N-representability conditions along a potential curve: starting from two C–H σ bonds and one Ge–C π bond of germene

We compare three geometries.
A. Germene (CH₄Ge, SMILES C=[GeH2]). Bond lengths in Å: C–Ge 1.80; C–H3, C–H4 1.08.
B. Germene, with its C–H4 bond stretched from 1.08 to 1.65 Å. Bond lengths in Å: C–Ge 1.80; C–H3 1.08.
C. Germene, with its C–H4 bond stretched from 1.08 to 2.25 Å. Bond lengths in Å: C–Ge 1.80; C–H3 1.08.

We keep 6 electrons in 6 atom-centred combinations of RHF/def2-SVP orbitals, and freeze the other 36. They are 1 = sp(C→H3), 2 = s(H3), 3 = sp(C→H4), 4 = s(H4), 5 = p(C), 6 = p(Ge).

H = Σ h_pq E_pq + ½ Σ (pq|rs)(E_pq E_rs − δ_qr E_ps), where E_pq = a_p†a_q + b_p†b_q, and a and b annihilate up and down electrons. Our bounds are for this finite model, defined by these rounded integrals, with h_pq = h_qp, (pq|rs) = (qp|rs) = (rs|pq) and all others zero. Repulsion integrals under 8 were replaced by their mean field. All energies are in millihartree. H leaves out the nuclear repulsion and the frozen electrons' energy, which change with the geometry, so only the gaps can be compared between geometries. Each integral is given at A/B/C.
h11 = −2736/−2624/−2550, h22 = −2075/−2026/−1990, h33 = −2736/−2498/−2343, h44 = −2075/−1791/−1529, h55 = −2502/−2374/−2298, h66 = −1391/−1368/−1349, h12 = −395/−416/−419, h13 = −94/−79/−58, h14 = −66/−9/6, h15 = 2/−18/−20, h16 = 1/−1/0, h23 = −66/−24/16, h24 = −57/−29/−13, h25 = 14/10/6, h26 = −9/−7/−7, h34 = −394/−117/−11, h35 = 2/−5/−10, h36 = 1/6/12, h45 = 14/−8/−8, h46 = −9/−4/−2, h56 = −45/−51/−56
(11|11) = 802/814/817, (11|22) = 502/506/507, (11|33) = 641/603/585, (11|44) = 375/288/230, (11|55) = 585/589/589, (11|66) = 241/239/239, (22|22) = 803/804/806, (22|33) = 375/365/361, (22|44) = 259/215/182, (22|55) = 370/370/370, (22|66) = 191/192/192, (33|33) = 802/679/609, (33|44) = 502/366/278, (33|55) = 585/544/522, (33|66) = 241/239/239, (44|44) = 803/688/605, (44|55) = 369/286/229, (44|66) = 191/170/152, (55|55) = 578/584/588, (55|66) = 251/251/251, (66|66) = 368/371/373
(12|12) = 16/15/15, (13|13) = 64/61/61, (14|14) = 8/0/0, (15|15) = 61/64/65, (23|23) = 8/8/0, (34|34) = 16/10/8, (35|35) = 61/44/36
(11|13) = 24/11/0, (11|14) = 25/9/0, (11|34) = −24/−30/−31, (11|35) = −11/−9/−10, (11|56) = −18/−18/−17, (22|12) = 25/24/23, (22|13) = 20/0/0, (22|14) = 16/0/0, (22|23) = −25/−30/−31, (22|25) = −12/−14/−17, (22|34) = −9/−10/−10, (22|35) = −10/−8/−8, (33|12) = −24/−16/−12, (33|13) = 24/28/19, (33|15) = −11/0/0, (33|23) = 25/19/13, (33|34) = 0/−17/−23, (33|56) = −18/−13/−9, (44|12) = −9/0/0, (44|13) = 20/22/16, (44|14) = −25/−8/0, (44|15) = −10/0/0, (44|23) = 16/13/9, (44|34) = 25/0/−17, (44|35) = 0/0/8, (44|45) = −12/0/0, (55|12) = −12/−10/−10, (55|14) = 14/0/0, (55|15) = 9/12/15, (55|23) = 14/11/8, (55|34) = −12/−20/−22, (55|35) = 9/8/0, (55|56) = −10/−9/−8, (66|13) = −15/−14/−12, (66|15) = 0/−8/−10
(15|35) = 25/17/10

We want one set of conditions that bounds the energy E of the lowest singlet well at all three geometries. Which are needed where? The variational 2-RDM (two-electron reduced density matrix) lower bound, or bootstrap, is a semidefinite program. Its unknowns are the one- and two-body moments (expectation values), and it minimizes ⟨H⟩ under conditions that the true state meets. The moments that it finds, the minimizer, need not be those of any state. They can be taken real, and averaged over spin rotations. We start with the sum rules ⟨N⟩ = 6, ⟨E_pq N⟩ = 6⟨E_pq⟩ and ⟨S²⟩ = 0, and with ⟨O†O⟩ ≥ 0 for every O that removes two electrons (the P condition), adds two (Q) or moves one (G). At each step we try further conditions, going on to larger ones, up to a limit, if none gains much. We shortlist them by their results, and from that list keep the cheapest that lowers the largest gap at least half as much as the best.

For orbital 1, say, α1 = a1†a1, β1 = b1†b1, α1′ = 1 − α1, n1 = E11, q1 = n1 − 1, S1 is its spin, and s1 projects on single occupation. Numbers are computed in floating point unless they are called proved. Proved bounds are rounded outwards. Unproved energies and gains can be off by 1 in their last digit, as we round them so that they add up. Working uses the printed numbers, an expectation value given without working uses the unrounded moments, and a 0 may be a small number rounded.

The upper bounds come from trial states. Their main configurations are given as the number of electrons in each orbital, with their weights rounded down.
At A, the lowest singlet eigenvector is at −9466.356, with 111111 24.9%, 201111 11.7%, 112011 11.6%, 110211 6.4%, 021111 6.3%, 111120 5.6%.
At B, the lowest singlet eigenvector is at −8609.060, with 111111 29.9%, 201111 14.0%, 021111 7.6%, 112011 7.3%, 111120 6.3%, 110211 5.6%.
At C, the lowest singlet eigenvector is at −8120.225, with 111111 35.4%, 201111 16.4%, 021111 9.0%, 111120 7.1%, 110211 4.1%, 111102 3.7%.

Step 1. P, Q and G leave gaps of 4.739, 6.143 and 7.966.

We look at A. We show a few of the moments, rounded, in units of 10⁻⁴. We mostly pick ones that differ a lot from the trial state's, or that a test below depends on.
moment | meaning | trial state | minimizer
S1·S5 | spin correlation of sp(C→H3) and p(C) | 219 | 292
S2·S6 | spin correlation of s(H3) and p(Ge) | 216 | 290
S3·S5 | spin correlation of sp(C→H4) and p(C) | 219 | 293
S4·S6 | spin correlation of s(H4) and p(Ge) | 217 | 290
S5·S6 | spin correlation of p(C) and p(Ge) | −5550 | −5616
E31 | an electron from sp(C→H3) to sp(C→H4) | −253 | −261
E31² | a pair from sp(C→H3) to sp(C→H4) | −60 | −160
Against the trial state, the minimizer changes the terms of H that move no electrons by −7.78. Among the others, it saves most on moving an electron from sp(C→H3) to sp(C→H4) (−0.69), then a pair from sp(C→H3) to sp(C→H4) (−0.64), then two electrons from sp(C→H3) and sp(C→H4) to p(C) (−0.31).

To find the numbered tests, we scan thousands of simple inequalities at the minimizer, and pick a few that it breaks, favouring short ones with a large estimated gain. For contrast, we sometimes add one that it meets.

Erdahl's T2 condition is ⟨O†O + OO†⟩ ≥ 0 for any sum O of products of a creator followed by two annihilators. The three-body terms cancel.
(1) This tests the spins and occupations of s(H4), p(C) and p(Ge) with the T2 operators u = b5†a5a6, v = b1†a1a6 and w = b4†a4a6, writing (u,v) for ⟨u†v + vu†⟩.
(u,u) = ⟨α5β5′α6 + α5′β5α6′⟩ = ⟨½ s5 + ⅔ S5·S6⟩ = ½(7509) + ⅔(−5616) = 10.5
(v,v) = ⟨α1β1′α6 + α1′β1α6′⟩ = ⟨½ s1 + ⅔ S1·S6⟩ = ½(5852) + ⅔(−302) ≈ 2725
(w,w) = ⟨α4β4′α6 + α4′β4α6′⟩ = ⟨½ s4 + ⅔ S4·S6⟩ = ½(5854) + ⅔(290) ≈ 3120
(u,v) = ⟨−a1†b5†b1a5⟩ = ⟨⅔ S1·S5⟩ = ⅔(292) ≈ 195
(u,w) = ⟨−a4†b5†b4a5⟩ = ⟨⅔ S4·S5⟩ = ⅔(−301) ≈ −201
(v,w) = ⟨−a1†b4†b1a4⟩ = ⟨⅔ S1·S4⟩ = ⅔(−67) ≈ −45
For O = 16u − v + w, (O,O) = 256(10.5) + 2725 + 3120 − 32(195) + 32(−201) − 2(−45) = −4049, which is impossible. The trial state gives 1886. Mixing in 4049/5935 ≈ 68% of the trial state would repair it, so alone it can close at most that much of the gap.

(2) The spin of sp(C→H4) can couple to s(H4) only while that holds one electron, and S3·S4 is −¾ in a singlet and ¼ in a triplet. So S3·S4 ≥ −¾ s4.
⟨¾ s4 + S3·S4⟩ = ¾(5854) + (−4382) = 8.5, so it holds. The trial state gives 24.

We look at B.
moment | meaning | trial state | minimizer
S3·S4 | spin correlation of sp(C→H4) and s(H4) | −5086 | −5206
S3·S5 | spin correlation of sp(C→H4) and p(C) | 427 | 533
S4·S6 | spin correlation of s(H4) and p(Ge) | 421 | 527
E31² | a pair from sp(C→H3) to sp(C→H4) | −53 | −149
E64E35 | electrons from s(H4) to p(Ge) and from p(C) to sp(C→H4) | −3872 | −3979
Against the trial state, the minimizer changes the terms of H that move no electrons by −10.44. Among the others, it saves most on moving a pair from sp(C→H3) to sp(C→H4) (−0.58), then two electrons from sp(C→H3) and sp(C→H4) to p(C) (−0.27), then an electron from sp(C→H3) to sp(C→H4) (−0.21).

(3) This tests the amplitude for moving two electrons from s(H4) and p(C) to sp(C→H4) and p(Ge) with the T2 operators u = b3†a3a4, v = b5†a3a6 and w = b5†a4a5.
(u,u) = ⟨α3β3′α4 + α3′β3α4′⟩ = ⟨½ s3 + ⅔ S3·S4⟩ = 13
(v,v) = ⟨α3β5′α6 + α3′β5α6′⟩ = ⟨¼ − ¼ q3q5 + ¼ q3q6 − ¼ q5q6 + ⅓ S3·S5 + ⅓ S3·S6 + ⅓ S5·S6⟩ = 1362
(w,w) = ⟨α4α5β5′ + α4′α5′β5⟩ = ⟨½ s5 + ⅔ S4·S5⟩ = 3404
(u,v) = ⟨−a6†b3†b5a4⟩ = ⟨−⅙ E34E65 − ⅓ E64E35⟩ = −131
(u,w) = ⟨a3†b5†b3a5⟩ = ⟨−⅔ S3·S5⟩ = −356
(v,w) = ⟨a3†a6†a5a4⟩ = ⟨⅙ E34E65 − ⅙ E64E35⟩ = 2121
For O = 7u − 4v + 3w, (O,O) = 49(13) + 16(1362) + 9(3404) − 56(−131) + 42(−356) − 24(2121) = −5455, which is impossible. The trial state gives 1107. So alone it can close at most 5455/6562 ≈ 83% of the gap.

We look at C.
moment | meaning | trial state | minimizer
S1·S3 | spin correlation of sp(C→H3) and sp(C→H4) | 250 | 342
S2·S4 | spin correlation of s(H3) and s(H4) | 229 | 317
S5·S6 | spin correlation of p(C) and p(Ge) | −5430 | −5568
E31² | a pair from sp(C→H3) to sp(C→H4) | −37 | −93
E64E35 | electrons from s(H4) to p(Ge) and from p(C) to sp(C→H4) | −3116 | −3371
Against the trial state, the minimizer changes the terms of H that move no electrons by −12.07. Among the others, it saves most on moving a pair from sp(C→H3) to sp(C→H4) (−0.34), then a pair from sp(C→H3) to p(C) (−0.23), then an electron from sp(C→H3) to p(C) (−0.20).

(4) X = q1 + q2, the electrons in sp(C→H3) and s(H3) less 2, takes integer values, so X² ≥ X.
⟨X⟩ = ⟨q1 + q2⟩ = 1314 + (−1280) = 34
⟨X²⟩ = ⟨2 − s1 − s2 + 2 q1q2⟩ = 20000 − 5846 − 5877 + 2(−4116) = 45
⟨½X(X − 1)⟩ = ½(45) − ½(34) = 5.5, so it holds. The trial state gives 10.3.

(5) This tests the amplitude for moving two electrons from s(H4) and p(C) to sp(C→H4) and p(Ge) with the T2 operators u = b5†a5a6, v = b3†a4a5 and w = b3†a3a6.
(u,u) = ⟨α5β5′α6 + α5′β5α6′⟩ = ⟨½ s5 + ⅔ S5·S6⟩ = 59
(v,v) = ⟨β3′α4α5 + β3α4′α5′⟩ = ⟨¼ − ¼ q3q4 − ¼ q3q5 + ¼ q4q5 + ⅓ S3·S4 + ⅓ S3·S5 + ⅓ S4·S5⟩ = 1088
(w,w) = ⟨α3β3′α6 + α3′β3α6′⟩ = ⟨½ s3 + ⅔ S3·S6⟩ = 3458
(u,v) = ⟨a6†b3†b5a4⟩ = ⟨⅙ E34E65 + ⅓ E64E35⟩ = 147
(u,w) = ⟨−a3†b5†b3a5⟩ = ⟨⅔ S3·S5⟩ = 544
(v,w) = ⟨a3†a6†a5a4⟩ = ⟨⅙ E34E65 − ⅙ E64E35⟩ = 1832
For O = 7u + 4v − 3w, (O,O) = 49(59) + 16(1088) + 9(3458) + 56(147) − 42(544) − 24(1832) = −7163, which is impossible. The trial state gives 2493.

T1 is like T2, but for products of three annihilators. T2′ extends T2 by letting each of its two squares add its own single annihilators, on any of the same orbitals, to O. Braces limit O to some orbitals. Three sets in braces give the orbitals for each of O's three factors. We can ask that a few orbitals have a positive reduced density matrix, with only the electron numbers and spins that the other orbitals can complete. Its higher moments are new unknowns, shared with any other condition on those orbitals.
A condition's cost is its number of Lagrange multipliers: one for an equation or inequality, and r(r + 1)/2 for each spin block with r rows, which makes 2034 for P, Q and G. Its gain is the rise in the bound when we add it and solve again.
To search for good orbitals for a type of condition, we estimate the gains of many choices at one geometry, solve with up to three of the most promising, and list the best at that geometry. Other candidates may just take the orbitals of a numbered test. In all we solve with 17 conditions, and list 10.
condition | cost | gain at A | gain at B | gain at C | largest gap
(1) alone | 1 | 0.148 | 0.126 | 0.016 | 7.950
(3) alone | 1 | 0.250 | 0.729 | 0.427 | 7.539
(1) with any coefficients | 6 | 0.148 | 0.188 | 0.114 | 7.852
(5) with any coefficients | 6 | 0.060 | 0.372 | 0.621 | 7.345
T2′ on {1,2} | 81 | 0.000 | 0.000 | 0.000 | 7.966
density matrix of {3,4,5} | 105 | 0.441 | 0.796 | 1.331 | 6.635
T1 on {4,6}{5,6}{3,4,5} | 130 | 0.611 | 1.316 | 1.711 | 6.255
T2 on {3,5}†{3,5}{4,6} | 172 | 0.527 | 1.000 | 0.934 | 7.032
density matrices of {1,2,5}, {3,4,5} and {3,4,6} | 315 | 0.749 | 1.288 | 2.137 | 5.829
T2′ on {3,4}†{3,5,6}{3,5,6} | 372 | 0.455 | 0.972 | 1.394 | 6.572
We keep the density matrix of {3,4,5}, and the gaps become 4.298, 5.347 and 6.635.

Step 2. The largest gap is at C.
moment | meaning | trial state | minimizer
S1·S2 | spin correlation of sp(C→H3) and s(H3) | −4266 | −4363
S1·S3 | spin correlation of sp(C→H3) and sp(C→H4) | 250 | 386
S1·S4 | spin correlation of sp(C→H3) and s(H4) | −273 | −401
S2·S3 | spin correlation of s(H3) and sp(C→H4) | −269 | −405
E31² | a pair from sp(C→H3) to sp(C→H4) | −37 | −134

(6) This tests the spins and occupations of sp(C→H3), s(H3) and s(H4) with the T2 operators u = b1†a1a2, v = b4†a2a4 and w = b6†a2a6.
(u,u) = ⟨α1β1′α2 + α1′β1α2′⟩ = ⟨½ s1 + ⅔ S1·S2⟩ = ½(5839) + ⅔(−4363) ≈ 10.8
(v,v) = ⟨α2α4β4′ + α2′α4′β4⟩ = ⟨½ s4 + ⅔ S2·S4⟩ = ½(8141) + ⅔(349) ≈ 4303
(w,w) = ⟨α2α6β6′ + α2′α6′β6⟩ = ⟨½ s6 + ⅔ S2·S6⟩ = ½(7597) + ⅔(315) = 4008.5
(u,v) = ⟨a1†b4†b1a4⟩ = ⟨−⅔ S1·S4⟩ = −⅔(−401) ≈ 267
(u,w) = ⟨a1†b6†b1a6⟩ = ⟨−⅔ S1·S6⟩ = −⅔(−322) ≈ 215
(v,w) = ⟨−a4†b6†b4a6⟩ = ⟨⅔ S4·S6⟩ = ⅔(733) ≈ 489
For O = 19u − v − w, (O,O) = 361(10.8) + 4303 + 4008.5 − 38(267) − 38(215) + 2(489) ≈ −5128, which is impossible. The trial state gives 6245. So alone it can close at most 5128/11373 ≈ 45% of the gap.

We solve with 17 conditions, and list 8.
condition | cost | gain at A | gain at B | gain at C | largest gap
(6) alone | 1 | 0.001 | 0.217 | 0.303 | 6.332
(6) with any coefficients | 6 | 0.038 | 0.263 | 0.311 | 6.324
density matrix of {1,2,3} | 105 | 0.387 | 0.517 | 0.812 | 5.823
T2′ on {5,6}†{4}{3,4} | 108 | 0.000 | 0.074 | 0.195 | 6.440
T2 on {1,5,6}†{2}{1,2,3,4} | 276 | 0.688 | 0.593 | 0.558 | 6.077
density matrices of {1,2,3}, {1,2,4} and {1,2,5} | 315 | 0.863 | 1.193 | 1.582 | 5.053
T2′ on {1,2,3,4}†{5,6}{5,6} | 416 | 0.694 | 0.625 | 0.648 | 5.987
T1 on {3,5}{2,4,5}{3,4,5,6} | 423 | 0.813 | 0.927 | 1.394 | 5.241
We keep the density matrix of {1,2,3}, and the gaps become 3.911, 4.830 and 5.823.

Step 3. The largest gap is at C.
moment | meaning | trial state | minimizer
S1·S2 | spin correlation of sp(C→H3) and s(H3) | −4266 | −4330
S1·S5 | spin correlation of sp(C→H3) and p(C) | 254 | 356
S2·S6 | spin correlation of s(H3) and p(Ge) | 249 | 339
E31 | an electron from sp(C→H3) to sp(C→H4) | 379 | 394
E43q1 | an electron from sp(C→H4) to s(H4), times excess electrons in sp(C→H3) | 1080 | 1208

(7) This tests the amplitude for moving an electron from sp(C→H4) to s(H4) with the T2 operators u = b3†a1a2, v = b4†a1a2 and w = b4†a5a6.
(u,u) = ⟨α1α2β3′ + α1′α2′β3⟩ = ⟨¼ + ¼ q1q2 − ¼ q1q3 − ¼ q2q3 + ⅓ S1·S2 + ⅓ S1·S3 + ⅓ S2·S3⟩ = 26
(v,v) = ⟨α1α2β4′ + α1′α2′β4⟩ = ⟨¼ + ¼ q1q2 − ¼ q1q4 − ¼ q2q4 + ⅓ S1·S2 + ⅓ S1·S4 + ⅓ S2·S4⟩ = 13
(w,w) = ⟨β4′α5α6 + β4α5′α6′⟩ = ⟨¼ − ¼ q4q5 − ¼ q4q6 + ¼ q5q6 + ⅓ S4·S5 + ⅓ S4·S6 + ⅓ S5·S6⟩ = 19
(u,v) = ⟨b4†b3 − b4†b3α1 − b4†b3α2⟩ = ⟨−⅙ E43 − ⅓ E43q1 − ⅓ E43q2 − ⅙ E13E41 − ⅙ E23E42⟩ = −46
(u,w) = 0
(v,w) = ⟨a5†a6†a2a1⟩ = ⟨⅙ E51E62 − ⅙ E61E52⟩ = −18
For O = 2u + 2v + w, (O,O) = 4(26) + 4(13) + 19 + 8(−46) + 4(0) + 4(−18) = −265, which is impossible. The trial state gives 129. So alone it can close at most 265/394 ≈ 67% of the gap.

We solve with 27 conditions, and list 10.
condition | cost | gain at A | gain at B | gain at C | largest gap
(7) alone | 1 | 0.000 | 0.015 | 0.137 | 5.686
T2′ on {1,2} | 81 | 0.000 | 0.000 | 0.000 | 5.823
T1 on {4,6}{5,6}{3,4,5} | 130 | 0.291 | 0.529 | 0.825 | 4.998
T2′ on {3,4}†{6}{1,3,5,6} | 321 | 0.245 | 0.350 | 0.574 | 5.249
T2 on {2,3,4}†{5,6}{3,5,6} | 345 | 0.274 | 0.510 | 0.748 | 5.075
T1 on {1,3,5}{1,3,5}{2,4,6} | 423 | 1.519 | 1.537 | 1.275 | 4.548
T1 on {2,3,4,5,6} | 875 | 1.002 | 1.022 | 1.535 | 4.288
T2 on {2,3,4,5,6}†{5,6}{3,5,6} | 940 | 0.385 | 0.607 | 0.946 | 4.877
T2′ on {2,3,4,5}†{4,6}{4,5,6} | 981 | 0.428 | 0.597 | 0.813 | 5.010
T1 on {1,3,5}{2,4,5}{2,4,5,6} | 981 | 1.702 | 1.919 | 2.254 | 3.569
We keep T1 on {1,3,5}{1,3,5}{2,4,6}, and the gaps become 2.392, 3.293 and 4.548.

Step 4. The largest gap is at C.
moment | meaning | trial state | minimizer
S1·S2 | spin correlation of sp(C→H3) and s(H3) | −4266 | −4316
S2·S5 | spin correlation of s(H3) and p(C) | −271 | −340
S2·S6 | spin correlation of s(H3) and p(Ge) | 249 | 308
E31 | an electron from sp(C→H3) to sp(C→H4) | 379 | 438
E43q1 | an electron from sp(C→H4) to s(H4), times excess electrons in sp(C→H3) | 1080 | 1220

(8) This tests the amplitude for moving an electron from sp(C→H4) to s(H4) with the T2′ operators u = a4†a1a2, v = a3†a1a2 and w = α2′a1.
(u,u) = ⟨α1α2α4′ + α1′α2′α4⟩ = ⟨¼ + ¼ q1q2 − ¼ q1q4 − ¼ q2q4 + ⅓ S1·S2 − ⅓ S1·S4 − ⅓ S2·S4⟩ = 28
(v,v) = ⟨α1α2α3′ + α1′α2′α3⟩ = ⟨¼ + ¼ q1q2 − ¼ q1q3 − ¼ q2q3 + ⅓ S1·S2 − ⅓ S1·S3 − ⅓ S2·S3⟩ = 43
(w,w) = ⟨α1α2′ + α1′α2′⟩ = ⟨½ − ½ q2⟩ = 5644
(u,v) = ⟨a4†a3 − a4†a3α1 − a4†a3α2⟩ = ⟨⅙ E43 − ⅙ E43q1 − ⅙ E43q2 + ⅙ E13E41 + ⅙ E23E42⟩ = −42
(u,w) = ⟨−a4†a2α1⟩ = ⟨−⅙ E42 − ⅙ E42q1 + ⅙ E12E41⟩ = 163
(v,w) = ⟨−a3†a2α1⟩ = ⟨−⅙ E32 − ⅙ E32q1 + ⅙ E12E31⟩ = 243
For O = 13u + 12v − w, (O,O) = 169(28) + 144(43) + 5644 + 312(−42) − 26(163) − 24(243) = −6606, which is impossible. The trial state gives 9343. So alone it can close at most 6606/15949 ≈ 41% of the gap.

Doublet or quartet limits O to that spin.
We solve with 19 conditions, and list 10.
condition | cost | gain at A | gain at B | gain at C | largest gap
(8) alone | 1 | 0.000 | 0.001 | 0.084 | 4.464
(8) with any coefficients | 6 | 0.000 | 0.009 | 0.085 | 4.463
T2′ on {3,4}†{2}{1,2,3,4} | 274 | 0.038 | 0.121 | 0.358 | 4.190
density matrices of {1,2,4}, {1,2,5}, {3,4,6} and {3,5,6} | 420 | 0.173 | 0.366 | 0.913 | 3.635
T2′ on {1,2,4} | 606 | 0.025 | 0.062 | 0.114 | 4.434
density matrix of {1,2,3,4} | 860 | 1.162 | 0.833 | 1.039 | 3.509
T1 on {2,4}{1,2,4,5}{1,3,4,5,6} | 1008 | 1.020 | 1.068 | 1.389 | 3.159
quartet T2 on {3,4,5,6}†{1,3,4,5,6}{2,3,4,5,6} | 1830 | 0.740 | 1.011 | 1.462 | 3.086
T2′ on {3,4,6}†{1,3}{1,2,3,4,5} | 2061 | 0.318 | 0.291 | 0.803 | 3.745
all of T1 | 2695 | 1.708 | 2.057 | 3.001 | 1.547
We keep all of T1, and the gaps become 0.684, 1.236 and 1.547.

In one more step we find no promising test that differs much from the earlier ones. We solve with 16 conditions, but the one that we would keep lowers the largest gap by only 12%. We stop without it.

The non-parallelity error, the largest gap less the smallest, has gone from 3.227 to 0.863. For comparison, P, Q and G would leave 0.684, 1.249 and 1.833 with all of T1 at a cost of 2695, or 0.063, 0.215 and 0.376 with all of T2′ at a cost of 30201.

For the conditions that we kept, the Lagrange multipliers write H as a constant plus terms with nonnegative expectation values (a sum-of-squares certificate, too long to print). Rounding them and the trial states, checking in exact arithmetic and rounding the result outwards proves −9467.040 ≤ E(A) ≤ −9466.355, −8610.297 ≤ E(B) ≤ −8609.060 and −8121.772 ≤ E(C) ≤ −8120.224.
Evaluating the certificate in the trial state shows where the remaining gap at C is, rounded so as to add up: 0.090 in P, 0.077 in Q, 0.638 in G, 0.160 in the density matrix of {3,4,5} and 0.582 in all of T1. The other conditions have under 0.001 each.